The Neumann gap of a polyomino of 17 squares

· · A · · ·
· · B · · ·
C D E F G H
I J K L M N
O · · · P ·
· · · · Q ·

With ∂ψ/∂n = 0 on the boundary of these 17 unit squares, the continuum −∇² has λ₁ = 0. Bound λ₂. How good are the upper bounds from its area and moments?

Bounds are rounded outwards (lower ones down, upper ones up). Widths and ratios come from the printed bounds.

Let m be the mean of ψ on a square. Over adjacent pairs, Σ(m − m′)² ≤ ∫|∇ψ|², and the variance within the squares is at most ∫|∇ψ|²/π². Adding the variances between and within them gives 1/λ₂ ≤ 1/a + 1/π², where a is the gap of the squares' graph Laplacian.

Dropping CI, DJ, FL, GM and HN leaves a tree. Join every pair of squares by its path. By Cauchy–Schwarz, 17/a is at most the largest total length of the paths through one link.

link | smaller side | sizes | each side's summed distances to it | total length
EK | ABCDEFGH | 8, 9 | 12, 19 | 8×9 + 9×12 + 8×19 = 332
KL | LMNPQ | 5, 12 | 8, 26 | 5×12 + 12×8 + 5×26 = 286
LM | MNPQ | 4, 13 | 4, 38 | 4×13 + 13×4 + 4×38 = 256
EF | FGH | 3, 14 | 3, 34 | 3×14 + 14×3 + 3×34 = 186
JK | IJO | 3, 14 | 3, 33 | 3×14 + 14×3 + 3×33 = 183
MP | PQ | 2, 15 | 1, 52 | 2×15 + 15×1 + 2×52 = 149
FG | GH | 2, 15 | 1, 48 | 2×15 + 15×1 + 2×48 = 141
IJ | IO | 2, 15 | 1, 47 | 2×15 + 15×1 + 2×47 = 139
BE | AB | 2, 15 | 1, 37 | 2×15 + 15×1 + 2×37 = 119
DE | CD | 2, 15 | 1, 37 | 2×15 + 15×1 + 2×37 = 119
PQ | Q | 1, 16 | 0, 67 | 16 + 67 = 83
GH | H | 1, 16 | 0, 63 | 16 + 63 = 79
IO | O | 1, 16 | 0, 62 | 16 + 62 = 78
MN | N | 1, 16 | 0, 54 | 16 + 54 = 70
AB | A | 1, 16 | 0, 52 | 16 + 52 = 68
CD | C | 1, 16 | 0, 52 | 16 + 52 = 68

So a ≥ 17/332 and λ₂ ≥ 0.0509. The full Laplacian has the diagonal (1, 2, 2, 3, 4, 3, 3, 2, 3, 3, 3, 3, 4, 2, 1, 2, 1). With 0.168 taken off it, the pivots are 0.832, 0.630, 1.83, 2.29, 1.81, 2.28, 2.39, 1.41, 2.11, 1.44, 0.696, −0.882, 6.48, 1.21, 0.519, 1.20, 0.0012. Only L's is negative, so a > 0.168 and λ₂ ≥ 0.165. From above, try a bilinear ψ with these corner values:

  ·   ·  −9  −9   ·   ·   ·
  ·   ·  −8  −8   ·   ·   ·
−16 −14  −8  −3   7  13  15
−17 −14  −9   0   8  14  16
−18 −16  −8   0  12  16  16
−19 −19   ·   ·  20  20   ·
  ·   ·   ·   ·  22  22   ·

Summed from A to Q, ∫|∇ψ|² = (6 + 100 + 40 + 184 + 316 + 514 + 222 + 30 + 52 + 264 + 436 + 640 + 208 + 16 + 34 + 256 + 24)/6 = 557, ∫ψ² = (2604 + 1684 + 8392 + 4648 + 1054 + 580 + 4080 + 7584 + 9532 + 5100 + 868 + 1216 + 5728 + 8656 + 11680 + 10528 + 15888)/36 = 16637/6 and ∫ψ = 2. Without its mean, ψ gives λ₂ ≤ 0.201. On triangles of diameter h, Crouzeix–Raviart elements with Liu's correction, and conforming linear ones, give these lower and upper bounds:

h | edges | lower | upper | width/upper | time
1 | 115 | 0.175 | 0.202 | 13% | 9 ms
1/2 | 434 | 0.1831 | 0.1931 | 5.2% | 20 ms
1/4 | 1684 | 0.1860 | 0.1899 | 2.1% | 40 ms
1/8 | 6632 | 0.1871 | 0.1887 | 0.85% | 0.2 s (also bounding λ₃ to λ₆)

From the picture's lower left corner, the centroid is (101/34, 99/34), the variances of x and y are 9721/3468 and 4801/3468, and their covariance is −73/289. So 4x − y, less its mean, gives λ₂ ≤ 0.353, which is 1.9 times the table's 0.1887. The disc of equal area (Szegő–Weinberger) gives 1.8412²π/17 ≤ 0.627, or 3.3 times.